Covering a molecule with small reduced density matrices: two C–C σ bonds and one C–H σ bond of 2-azetidinone with its C3–C4 bond stretched to 2.10 Å

2-azetidinone (C₃H₅NO, SMILES O=C1CCN1, with its heavy atoms numbered from the left), with its C3–C4 bond stretched from 1.54 to 2.10 Å. Bond lengths in Å: C2–C3 1.53; C3–H6 1.08. We keep 6 electrons in 6 localized RHF/6-31G orbitals, and freeze the other 32. Filled in the mean field: 1 = σ(C2–C3), 2 = σ(C3–C4), 3 = σ(C3–H6). Empty: 4 = σ*(C3–C4), 5 = σ*(C2–C3), 6 = σ*(C3–H6).

H = Σ h_pq E_pq + ½ Σ (pq|rs)(E_pq E_rs − δ_qr E_ps), where E_pq = a_p†a_q + b_p†b_q, and a and b annihilate up and down electrons. Our bounds are for this finite model, defined by these rounded integrals, with h_pq = h_qp, (pq|rs) = (qp|rs) = (rs|pq) and all others zero. Repulsion integrals under 15 were replaced by their mean field. All energies are in millihartree.
h11 = −2998, h22 = −2324, h33 = −2889, h44 = −2093, h55 = −2032, h66 = −1977, h12 = −112, h13 = −126, h14 = −46, h15 = 260, h16 = −53, h23 = −76, h24 = −420, h25 = 46, h26 = −32, h34 = −47, h35 = 68, h36 = −302, h45 = −78, h46 = 23, h56 = 29
(11|11) = 701, (11|22) = 365, (11|33) = 403, (11|44) = 386, (11|55) = 632, (11|66) = 402, (22|22) = 489, (22|33) = 353, (22|44) = 478, (22|55) = 356, (22|66) = 345, (33|33) = 691, (33|44) = 383, (33|55) = 411, (33|66) = 641, (44|44) = 506, (44|55) = 383, (44|66) = 377, (55|55) = 619, (55|66) = 409, (66|66) = 645
(12|12) = 16, (13|13) = 17, (14|14) = 18, (15|15) = 154, (16|16) = 18, (23|23) = 18, (24|24) = 157, (34|34) = 24, (35|35) = 22, (36|36) = 157, (45|45) = 18, (46|46) = 18, (56|56) = 20
(11|15) = 16, (11|24) = 103, (11|25) = −23, (11|35) = −34, (11|36) = 94, (11|46) = −16, (22|12) = 26, (22|14) = 23, (22|15) = −53, (22|23) = 21, (22|34) = 23, (22|36) = 65, (33|13) = 19, (33|15) = −93, (33|16) = 27, (33|24) = 125, (33|26) = 16, (33|45) = 18, (44|12) = 19, (44|14) = 18, (44|15) = −71, (44|23) = 15, (44|34) = 17, (44|36) = 83, (55|15) = 16, (55|24) = 107, (55|25) = −18, (55|35) = −25, (55|36) = 98, (66|15) = −96, (66|16) = 20, (66|24) = 122, (66|36) = −18
(12|14) = 16, (13|16) = 15, (13|35) = −15, (14|45) = −17, (15|24) = −48, (15|36) = −38, (16|56) = −17, (23|34) = 20, (23|46) = 15, (24|36) = 43, (34|46) = 18, (35|56) = 17

We want to raise a lower bound on the energy E of the lowest singlet by treating small clusters of orbitals exactly. Which clusters should they be, and how much does it matter that they agree where they overlap? The variational 2-RDM (two-electron reduced density matrix) lower bound, or bootstrap, is a semidefinite program. Its unknowns are the one- and two-body moments (expectation values), and it minimizes ⟨H⟩ under conditions that the true state meets. The moments that it finds, the minimizer, need not be those of any state. They can be taken real, and averaged over spin rotations. We start with the sum rules ⟨N⟩ = 6, ⟨E_pq N⟩ = 6⟨E_pq⟩ and ⟨S²⟩ = 0, and with ⟨O†O⟩ ≥ 0 for every O that removes two electrons (the P condition), adds two (Q) or moves one (G). At each step we try several further conditions, and keep the cheapest that gains at least half as much as the best.

For orbital 1, say, α1 = a1†a1, β1 = b1†b1, α1′ = 1 − α1, n1 = E11, and m1 = 2 − n1. A configuration lists the number of electrons in each orbital. The upper bound comes from a trial state, here the lowest singlet eigenvector, at −10229.451. Its main configurations, with their weights rounded down, are 222000 93.6%, 202200 4.4%, 220002 0.68%, 022020 0.59%, 112110 0.17%, 211101 0.15%. Numbers are computed in floating point unless they are called proved. Proved bounds are rounded outwards. Unproved energies and gains can be off by 1 in their last digit, as we round them so that they add up. Working uses the printed numbers, an expectation value given without working uses the unrounded moments, and a 0 may be a small number rounded.

Step 1. P, Q and G give −10232.471, which leaves a gap of 3.020. We show a few of the moments, rounded, in units of 10⁻⁴. We mostly pick ones that differ a lot from the trial state's, or that a test below depends on.
moment | meaning | trial state | minimizer
m2m3 | holes in σ(C3–C4) times holes in σ(C3–H6) | 37 | 181
m2n5 | holes in σ(C3–C4) times electrons in σ*(C2–C3) | 39 | 181
m3n6 | holes in σ(C3–H6) times electrons in σ*(C3–H6) | 321 | 379
n4n5 | electrons in σ*(C3–C4) times electrons in σ*(C2–C3) | 36 | 176
E31² | a pair from σ(C2–C3) to σ(C3–H6) | 26 | 74
E51² | a pair from σ(C2–C3) to σ*(C2–C3) | −1583 | −1643
E63² | a pair from σ(C3–H6) to σ*(C3–H6) | −1708 | −1796
Against the trial state, the minimizer changes the terms of H that move no electrons by +4.88. Among the others, it saves most on moving a pair from σ(C3–H6) to σ*(C3–H6) (−1.38), then a pair from σ(C2–C3) to σ*(C2–C3) (−0.92), then a pair from σ(C3–C4) to σ*(C3–C4) (−0.84).
With K = n4 + n5 + n6 electrons excited, ⟨K(K − 1)⟩/⟨K⟩ would be 1 for double excitations alone. It is 1.06 in the trial state and 1.56 in the minimizer, whose excitations come in larger bunches.

Erdahl's T1 condition is ⟨O†O + OO†⟩ ≥ 0 for any sum O of products of three annihilators. The three-body terms cancel. T2 is like T1, but for products of a creator followed by two annihilators. The negative eigenvalues of the whole T1 matrix, over spin orbitals, add up to −1046 in those units, with most weight on products of the orbitals 346 (9%), 125 (7%), 234 (7%) and 124 (7%). Those of T2 add up to −5240, led by 2†36 (3%), 4†24 (3%), 4†25 (3%) and 2†24 (3%).

To find the numbered tests, we scan thousands of simple inequalities at the minimizer, and pick a few that it breaks, favouring short ones with a large estimated gain.

(1) This tests the amplitude for moving a pair from σ(C2–C3) to σ(C3–H6) with the T1 operators u = a3b3a6 and v = a1b1a6, writing (u,v) for ⟨u†v + vu†⟩.
(u,u) = ⟨α3β3α6 + α3′β3′α6′⟩ = ⟨α6 + α3′β3′ − α3′α6 − β3′α6⟩ = 100 + 93 − 99 − 90 = 4
(v,v) = ⟨α1β1α6 + α1′β1′α6′⟩ = ⟨α6 + α1′β1′ − α1′α6 − β1′α6⟩ = 100 + 75 − 22 − 23 = 130
(u,v) = ⟨a3†b3†b1a1⟩ = 37
For O = 4u − v, (O,O) = 16(4) + 130 − 8(37) = −102, which is impossible. The trial state gives 83.

We can ask that a few orbitals have a positive reduced density matrix, with only the electron numbers and spins that the other orbitals can complete. Its higher moments are new unknowns, shared with any other condition on those orbitals.
A condition's cost is its number of Lagrange multipliers: one for an equation or inequality, and r(r + 1)/2 for each spin block with r rows, which makes 2034 for P, Q and G. Its least eigenvalue is that of its matrix at the current minimizer, in the moments' units, with a row for each distinct product of operators. Its gain is the rise in the bound when we add it and solve again. A density matrix has a row for each allowed state. Higher moments are chosen to make the least eigenvalue as large as possible, even where kept conditions share them.
We rank the small sets of orbitals by an estimate of their gain, and try the leading ones and a few others. Once we have kept two sets of four orbitals, we rank only sets of three, and try a set of four only if a test points to it or it was a runner-up in the last step.
condition | cost | least eigenvalue | gain
density matrix of {1,3,5} | 105 | −0.80 | 0.229
density matrix of {1,3,6} | 105 | −0.97 | 0.393
density matrix of {3,5,6} | 105 | −1.1 | 0.287
density matrix of {1,2,4,5} | 860 | −1.3 | 0.695
density matrix of {2,3,4,6} | 860 | −1.3 | 1.028
We keep the density matrix of {2,3,4,6}, and the gap falls to 1.992.

T2′ extends T2 by letting each of its two squares add its own single annihilators, on any of the same orbitals, to O. Braces limit O to some orbitals. Doublet or quartet limits O to that spin. An independent density matrix keeps its higher moments to itself, which matters only if it has two or more orbitals in common with another. Three-positivity is ⟨O†O⟩ ≥ 0 for every O with terms of degree one and three, with the three-body moments as new unknowns.
How much of that density matrix was needed? Each of these follows from it, and is tried in its place.
condition | cost | least eigenvalue | gain | part of its gain
T1 on {2,3,4,6} | 220 | −29 | 0.797 | 78%
quartet T2 on {2,3,4,6} | 300 | −32 | 0.808 | 79%
density matrices of {2,3,4}, {2,3,6}, {2,4,6} and {3,4,6} | 420 | −2.1 | 0.527 | 51%
independent density matrices of {2,3,4}, {2,3,6}, {2,4,6} and {3,4,6} | 420 | – | 0.458 | 45%
T2′ on {2,3,4,6} | 2928 | −57 | 0.924 | 90%
T1 on {2,3,4,6} plus T2′ on {2,3,4,6} | 3148 | – | 0.924 | 90%
three-positivity on {2,3,4,6} | 5732 | −46 | 0.991 | 96%

Step 2.
moment | meaning | trial state | minimizer
m1m2 | holes in σ(C2–C3) times holes in σ(C3–C4) | 39 | 182
m1n5 | holes in σ(C2–C3) times electrons in σ*(C2–C3) | 281 | 320
m2n5 | holes in σ(C3–C4) times electrons in σ*(C2–C3) | 39 | 182
E31² | a pair from σ(C2–C3) to σ(C3–H6) | 26 | 63
E51² | a pair from σ(C2–C3) to σ*(C2–C3) | −1583 | −1649
⟨K(K − 1)⟩/⟨K⟩ is 1.40, against 1.06 in the trial state.

(2) This tests the amplitude for moving a pair from σ(C2–C3) to σ(C3–H6) with the T1 operators u = a1b1a5, v = a3b3a5 and w = a2b2a5.
(u,u) = ⟨α1β1α5 + α1′β1′α5′⟩ = ⟨α5 + α1′β1′ − α1′α5 − β1′α5⟩ = 88 + 75 − 86 − 74 = 3
(v,v) = ⟨α3β3α5 + α3′β3′α5′⟩ = ⟨α5 + α3′β3′ − α3′α5 − β3′α5⟩ = 88 + 83 − 24 − 26 = 121
(w,w) = ⟨α2β2α5 + α2′β2′α5′⟩ = ⟨α5 + α2′β2′ − α2′α5 − β2′α5⟩ = 88 + 470 − 47 − 44 = 467
(u,v) = ⟨a3†b3†b1a1⟩ = 31
(u,w) = ⟨a2†b2†b1a1⟩ = 36
(v,w) = ⟨a3†b3†b2a2⟩ = 28
For O = 19u − 4v − w, (O,O) = 361(3) + 16(121) + 467 − 152(31) − 38(36) + 8(28) = −2370, which is impossible. The trial state gives 1541.

condition | cost | least eigenvalue | gain if independent | gain
density matrix of {1,2,4} | 105 | −1.9 | 0.220 | 0.221
density matrix of {1,3,5} | 105 | −0.68 | – | 0.176
density matrix of {1,3,6} | 105 | −1.2 | 0.283 | 0.287
density matrix of {2,5,6} | 105 | 0.07 | 0.000 | 0.000
density matrix of {1,2,3,5} | 860 | −1.2 | 0.935 | 0.948
density matrix of {1,2,4,5} | 860 | −1.4 | 0.680 | 0.691
density matrix of {1,3,5,6} | 860 | −0.98 | 0.740 | 0.741
We keep the density matrix of {1,2,3,5}, and the gap falls to 1.044.

Step 3.
moment | meaning | trial state | minimizer
m1m3 | holes in σ(C2–C3) times holes in σ(C3–H6) | 12 | 41
m1n4 | holes in σ(C2–C3) times electrons in σ*(C3–C4) | 47 | 77
m3n5 | holes in σ(C3–H6) times electrons in σ*(C2–C3) | 15 | 47
E41E12 | electrons from σ(C2–C3) to σ*(C3–C4) and from σ(C3–C4) to σ(C2–C3) | −2 | −25
E51E42 | electrons from σ(C2–C3) to σ*(C2–C3) and from σ(C3–C4) to σ*(C3–C4) | 833 | 910

The negative eigenvalues of T1 add up to −249, led by 125 (12%), 145 (10%), 124 (9%) and 245 (9%). Those of T2 add up to −882, led by 4†15 (5%), 4†24 (5%), 2†24 (4%) and 5†45 (4%).

(3) This tests the amplitude for moving an electron from σ(C3–C4) to σ*(C3–C4) with the T1 operators u = a1b4a5, v = b1a2a5 and w = a2a4b4.
(u,u) = ⟨α1β4α5 + α1′β4′α5′⟩ = ⟨α1′ − α1′β4 − α1′α5 + β4α5⟩ = 86 − 19 − 80 + 15 = 2
(v,v) = ⟨β1α2α5 + β1′α2′α5′⟩ = ⟨α5 + β1′α2′ − β1′α5 − α2′α5⟩ = 83 + 17 − 67 − 15 = 18
(w,w) = ⟨α2α4β4 + α2′α4′β4′⟩ = ⟨α2′ − α2′α4 − α2′β4 + α4β4⟩ = 489 − 487 − 472 + 479 = 9
(u,v) = ⟨−a1†b4†b1a2⟩ = 7
(u,w) = ⟨−a1†a5†a4a2⟩ = −2
(v,w) = ⟨a4†b4†b1a5⟩ = 8
For O = 3u − v + w, (O,O) = 9(2) + 18 + 9 − 6(7) + 6(−2) − 2(8) = −25, which is impossible. The trial state gives 26.5.

condition | cost | least eigenvalue | gain if independent | gain
density matrix of {1,2,4} | 105 | −0.56 | 0.046 | 0.070
density matrix of {1,3,6} | 105 | −0.18 | 0.022 | 0.050
density matrix of {2,4,5} | 105 | −0.33 | 0.019 | 0.057
density matrix of {4,5,6} | 105 | −0.03 | 0.000 | 0.001
density matrix of {1,2,4,5} | 860 | −0.49 | 0.266 | 0.321
density matrix of {1,3,5,6} | 860 | −0.32 | 0.229 | 0.255
We keep the density matrix of {1,2,4,5}, and the gap falls to 0.723.

Step 4. The unit is now 10⁻⁵.
moment | meaning | trial state | minimizer
m2n4 | holes in σ(C3–C4) times electrons in σ*(C3–C4) | 18742 | 19029
m3n5 | holes in σ(C3–H6) times electrons in σ*(C2–C3) | 153 | 416
n5n6 | electrons in σ*(C2–C3) times electrons in σ*(C3–H6) | 112 | 362
E42E63 | electrons from σ(C3–C4) to σ*(C3–C4) and from σ(C3–H6) to σ*(C3–H6) | −7873 | −8551
E45E64 | electrons from σ*(C2–C3) to σ*(C3–C4) and from σ*(C3–C4) to σ*(C3–H6) | −11 | −133
Against the trial state, the minimizer changes the terms of H that move no electrons by +1.72. Among the others, it saves most on moving two electrons from σ(C3–C4) and σ(C3–H6) to σ*(C3–C4) and σ*(C3–H6) (−0.58), then two electrons from σ(C2–C3) and σ(C3–C4) to σ*(C3–C4) and σ*(C2–C3) (−0.53), then a pair from σ(C3–C4) to σ*(C3–C4) (−0.42).

(4) This tests the amplitude for moving an electron from σ*(C2–C3) to σ*(C3–H6) with the T1 operators u = a2a4a5 and v = a2a4a6.
(u,u) = ⟨α2α4α5 + α2′α4′α5′⟩ = ⟨α2′ − α2′α4 − α2′α5 + α4α5⟩ = 4851 − 4833 − 81 + 69 = 6
(v,v) = ⟨α2α4α6 + α2′α4′α6′⟩ = ⟨α2′ − α2′α4 − α2′α6 + α4α6⟩ = 4851 − 4833 − 85 + 77 = 10
(u,v) = ⟨−a6†a5α2′ + a6†a5α4⟩ = −(−4) + 29 = 33
For O = u − v, (O,O) = 6 + 10 − 2(33) = −50, which is impossible. The trial state gives 14.2.

condition | cost | least eigenvalue | gain if independent | gain
density matrix of {1,3,6} | 105 | −1.8 | 0.024 | 0.048
density matrix of {1,5,6} | 105 | −0.25 | 0.000 | 0.005
density matrix of {3,4,5} | 105 | 2.2 | 0.000 | 0.009
density matrix of {3,5,6} | 105 | −0.91 | 0.011 | 0.037
density matrix of {1,3,5,6} | 860 | −3.0 | 0.173 | 0.188
density matrix of {2,4,5,6} | 860 | −1.4 | 0.048 | 0.097
We keep the density matrix of {1,3,5,6}, and the gap falls to 0.535.

Step 5. The unit is now 10⁻⁴.
moment | meaning | trial state | minimizer
m2 | holes in σ(C3–C4) | 957 | 966
m3 | holes in σ(C3–H6) | 179 | 185
n4 | electrons in σ*(C3–C4) | 966 | 977
E42E63 | electrons from σ(C3–C4) to σ*(C3–C4) and from σ(C3–H6) to σ*(C3–H6) | −787 | −849
E51E42 | electrons from σ(C2–C3) to σ*(C2–C3) and from σ(C3–C4) to σ*(C3–C4) | 833 | 883

The negative eigenvalues of T1 add up to −34, led by 156 (12%), 234 (11%), 356 (10%) and 245 (10%). Those of T2 add up to −157, led by 4†24 (13%), 2†24 (13%), 3†24 (4%) and 3†15 (3%).

condition | cost | least eigenvalue | gain if independent | gain
density matrix of {1,2,6} | 105 | 0.17 | 0.000 | 0.000
density matrix of {1,3,4} | 105 | 0.17 | 0.000 | 0.000
density matrix of {1,4,6} | 105 | 0.17 | 0.000 | 0.000
density matrix of {2,4,5,6} | 860 | −0.02 | 0.007 | 0.047
We keep the density matrix of {2,4,5,6}, and the gap falls to 0.488.

These five additions cost 4300. Leaving out each addition in turn would lose 0.533, 0.156, 0.155, 0.138 and 0.047. For comparison, P, Q and G would leave 1.422 with the density matrices of all triples at a cost of 2100, or 0.661 with all of T1 at a cost of 2695, or 0.070 with all of T2′ at a cost of 30201.

For the conditions that we kept, the Lagrange multipliers write H as a constant plus terms with nonnegative expectation values (a sum-of-squares certificate, too long to print). Rounding them and the trial state, checking in exact arithmetic and rounding the result outwards proves −10229.940 ≤ E ≤ −10229.451.
Evaluating the certificate in the trial state shows where the remaining gap is, rounded so as to add up: 0.005 in P, 0.019 in Q, 0.226 in G, 0.050 in the density matrix of {2,3,4,6}, 0.038 in the density matrix of {1,2,3,5}, 0.056 in the density matrix of {1,2,4,5}, 0.025 in the density matrix of {1,3,5,6} and 0.069 in the density matrix of {2,4,5,6}.